A four-state model of the number of promoted electrons in cis-HNOH⁺, bounded by hand

HNOH⁺ is a chain H–N–O–H′ with dihedral angle τ (0° is cis), with z pointing from N to O and H in the yz plane on the +y side. It has N–H = 1.06 Å, N–O = 1.22 Å, O–H′ = 1.01 Å, ∠HNO = 112°, ∠H′ON = 118° and τ = 0°. Take the Coulomb Hamiltonian Ĥ of 8 electrons (8 more are frozen) in 8 orbitals: 5a′² 6a′² 1a″² 7a′² of Hartree–Fock (RHF) in cc-pVDZ, and the 4 virtual combinations closest to the STO-3G space. A is the number of promoted electrons, the total occupation of the orbitals that RHF leaves empty.

Keep only the RHF determinant Φ and the normalized parts 1a″² → 2a″² of ĤΦ, 5a′ 1a″ → 2a″ 10a′ of ĤΦ and 6a′ 1a″ → 2a″ 10a′ of ĤΦ. In that order, rounding defines a finite model. With rows separated by semicolons, the energy above Φ's, in 0.01 Eh, is
H = [0, 16, 16, 14; 16, 96, 15, 13; 16, 15, 168, 4; 14, 13, 4, 149],
and A = 0.1B, with
B = [0, 0, 0, 0; 0, 20, 0, 0; 0, 0, 20, 0; 0, 0, 0, 20].
Enclose ⟨B⟩ in the lowest eigenvector ψ of H, whose eigenvalue is E₀. Bounds are rounded outwards.

The bounds on s² and 2sΔ, and the second proof's energy U, are rounded up before they are used. Widths and the percentage come from the printed numbers.

Without its first row and column, H has Gershgorin discs that start at 96 − 15 − 13 = 68, 168 − 15 − 4 = 149 and 149 − 13 − 4 = 132. By interlacing, its second eigenvalue is at least β = 68. The discs of B give 0 ≤ B ≤ 20. A trial vector with mean energy U and variance σ² is within an angle of ψ whose sine s obeys s² ≤ σ²/(σ² + (β − U)²). If B has mean b and variance Δ² in it, splitting ψ along and across it gives b − 2sΔ − s²(b − 0) ≤ ⟨B⟩ ≤ b + 2sΔ + s²(20 − b).

Φ itself has U = b = 0, σ² = 16² + 16² + 14² = 708 and Δ² = 0. So s² ≤ 708/(708 + 68²) ≈ 0.133, 2sΔ ≤ 0, and ⟨B⟩ lies in [0.0, 2.7].

First-order perturbation theory gives (1, −16/96, −16/168, −14/149), and 20 times that rounds to v = (20, −3, −2, −2). Then v·v = 417, Hv = (−108, −24, −69, −65) and Bv = (0, −60, −40, −40), so U = −1820/417 ≈ −4.3645, σ² = 21226/417 − U² ≈ 31.853, b = 340/417 ≈ 0.815 and Δ² = 6800/417 − b² ≈ 15.64. So s² ≤ 31.853/(31.853 + 72.365²) ≈ 0.00605, 2sΔ ≤ 0.616, and ⟨B⟩ lies in [0.1, 1.6].

Correcting each entry but the first by its residual over H_ii − U gives (20, −3 + 37.1/100.4, −2 + 77.7/172.4, −2 + 73.7/153.4), and 5 times that rounds to v = (100, −13, −8, −8). Then v·v = 10297, Hv = (−448, 128, 29, 7) and Bv = (0, −260, −160, −160), so U = −46752/10297 ≈ −4.540352, σ² = 217978/10297 − U² ≈ 0.55429, b = 5940/10297 ≈ 0.577 and Δ² = 118800/10297 − b² ≈ 11.20. So s² ≤ 0.55429/(0.55429 + 72.54²) ≈ 0.000106, 2sΔ ≤ 0.0690, and ⟨B⟩ lies in [0.50, 0.65].

A second proof needs no gap. If H + λB − L is positive, its mean in ψ gives λ⟨B⟩ ≥ L − E₀ ≥ L − U, with U = −4.5403 from the last v. Each L is just under the lowest eigenvalue of H + λB, found numerically, at the best of 12 round λ of each sign. For λ = 0.2 and L = −4.4287 that matrix is [4.4287, 16, 16, 14; 16, 104.4287, 15, 13; 16, 15, 176.4287, 4; 14, 13, 4, 157.4287]. Eliminating from the last row up, exactly but shown rounded, leaves [3.18369, 14.84392, 15.64428; 14.84392, 103.3552, 14.66969; 15.64428, 14.66969, 176.32707], then [1.79568, 13.54238; 13.54238, 102.13474], and finally 1.79568 − 13.54238²/102.13474 ≈ 5×10⁻⁵. All pivots are positive, so ⟨B⟩ ≥ (−4.4287 + 4.5403)/0.2 = 0.558.

For λ = −0.2 and L = −4.6703 that matrix is [4.6703, 16, 16, 14; 16, 96.6703, 15, 13; 16, 15, 168.6703, 4; 14, 13, 4, 149.6703]. Eliminating from the last row up, exactly but shown rounded, leaves [3.36075, 14.78399, 15.62584; 14.78399, 95.54115, 14.65257; 15.62584, 14.65257, 168.5634], then [1.91224, 13.4257; 13.4257, 94.26746], and finally 1.91224 − 13.4257²/94.26746 ≈ 0.0001. All pivots are positive, so ⟨B⟩ ≤ (−4.6703 + 4.5403)/(−0.2) = 0.65.

The second proof's interval is 1.6 times narrower than the first proof's best. Together they put ⟨B⟩ in [0.558, 0.65], and this model's ⟨A⟩ in [0.0558, 0.065]. Diagonalization (uncertified) gives E₀ = −4.5460, a second eigenvalue of 91.5 against β = 68, and ⟨B⟩ = 0.603, of whose size the width is 15%. With all ¹A′ states of these orbitals, ⟨A⟩ would be 0.14; the bounds cover neither the truncation nor the rounding.